One qubit and two modes with transverse and longitudinal coupling

With Pauli matrices X, Y, Z and untruncated oscillators a and b, in units of a's quantum,
H = 0.5Z + a†a + 0.5b†b + 0.6X(a + a†) + Z(b + b†).
Bound the ground energy E from below, by sums of squares and by constraints on the ground state's moments.

Bounds are rounded outwards (lower ones down, upper ones up). Gaps and percentages come from the printed numbers, unless stated otherwise.

H is real and commutes with Z(−1)^(a†a). A Ritz state with up to 20 quanta gives E ≤ −2.53909730, which is S ≈ 2.04 below the uncoupled level at −0.500. Dropping the squares A†A with A = 0.6X + a and 0.5A†A with A = 2Z + b leaves −2.36 + 0.5Z, so E ≥ −2.8600, a gap of 0.16 S.

Any other squares A†A may be dropped too, if what remains acts on the qubit alone. Letting A combine a, a†, b, b† and qubit operators of the same symmetry gives −2.7164, closing 45% of that gap. Further terms in A, the best pair first, with the runners-up in brackets:
iYb and iYb†: −2.5513, 96% closed (in their place, the pair with iYa would reach about −2.5513 and that with Xb −2.5642).
Xb and Xb†: −2.53943, 99.9% closed (in their place, the pair with Za would reach about −2.54918 and that with Xa −2.54987).

Pruned and rounded, such a certificate is H = R + Σ Qᵢⱼvᵢ†vⱼ, with Q positive semidefinite and given by its lower triangle:
v = (X, a, a†, iYb, iYb†),
Q = [2.014; 0.349, 0.966; 0.251, 0, 0.034; −0.954, 0, −0.127, 0.483; −0.046, −0.127, 0, 0, 0.017].
Expanding reproduces H's terms with oscillators, here up to adjoints:
Xa: 0.349 + 0.251 = 0.6
Zb: 0.954 + 0.046 = 1
a†a: 0.966 + 0.034 = 1
b†b: 0.483 + 0.017 = 0.5
iYab: 0.127 − 0.127 = 0
What remains is R = −2.065 + 0.5Z, whose lowest eigenvalue gives E ≥ −2.565. This short version closes 92% of the first gap.

Allowing every A that is linear in the oscillators is the same as minimizing ⟨H⟩ over moments of degree 2 with all ⟨A†A⟩ ≥ 0, and gives −2.539192. An eigenstate also has ⟨[H, O]⟩ = 0, which that optimum violates. For example, with shares from unrounded bounds:
[H, Zb] = −1 − 0.5Zb − 1.2i(Yab + Ya†b) has the mean −0.0033. Imposed alone, it closes 17% of what is left.
[H, Xa] = −0.6 − Xa + iYa + 2i(Yab + Yb†a) has the mean 0.0071. Imposed alone, it closes 5.6% of what is left.
[H, iYa] = −0.6Z + Xa − iYa − 1.2(Za² + Za†a) + 2(Xab + Xb†a) has the mean −0.0064. Imposed alone, it closes 3.8% of what is left.
A ground state has ⟨O†[H, O]⟩ ≥ 0 as well, since O cannot lower its energy. The cases that limit the fourth moments are
O = a²: ⟨1.2Xa†²a + 2a†²a²⟩ ≤ 0.
O = ab: ⟨Za†b†a + 0.6Xa†b†b + 1.5a†b†ab⟩ ≤ 0.
O = b²: ⟨2Zb†²b + b†²b²⟩ ≤ 0.

In the table O runs over the products whose commutator fits the degree, and ⟨Oᵢ†[H, Oⱼ]⟩ is a positive matrix.
constraints | moments | lower bound | gap/S | time
degree 2: squares | 17 | −2.539192 | 4.6e-5 | 8 ms
and [H, O] | 17 | −2.539145 | 2.3e-5 | 9 ms
and O†[H, O] | 17 | −2.539145 | 2.3e-5 | 10 ms
degree 4: squares alone | 75 | −2.539192 | 4.6e-5 | 40 ms
and O†[H, O] for O = a², ab, b² | 75 | −2.5391038 | 3.2e-6 | 40 ms
and [H, O] | 75 | −2.5391002 | 1.4e-6 | 40 ms
and O†[H, O] | 75 | −2.53909733 | 1.5e-8 | 70 ms
Squares of degree 4 alone gain nothing, as their quartic terms cannot cancel. The solver's residuals are bounded with the ground state's ‖aᵏψ‖ ≤ 0.6ᵏ and ‖bᵏψ‖ ≤ 2ᵏ, which follow from taking those powers for O. Maximizing ⟨H⟩ under the last row's constraints gives E ≤ −1.55 with no trial state.

With ⟨H⟩ held below the Ritz bound, the sixth row encloses these moments of the equal mixture of ground states:
moment | first row's optimum (uncertified) | proved
⟨Z⟩ | −0.991 | [−0.9911, −0.9910]
⟨Xa⟩ | −0.068 | [−0.0680, −0.0679]
⟨Zb⟩ | −1.966 | [−1.9664, −1.9663]
⟨a²⟩ | 0.041 | [0.0407, 0.0408]
⟨a†a⟩ | 0.006 | [0.0061, 0.0062]
⟨b†b⟩ | 3.928 | [3.9288, 3.9290]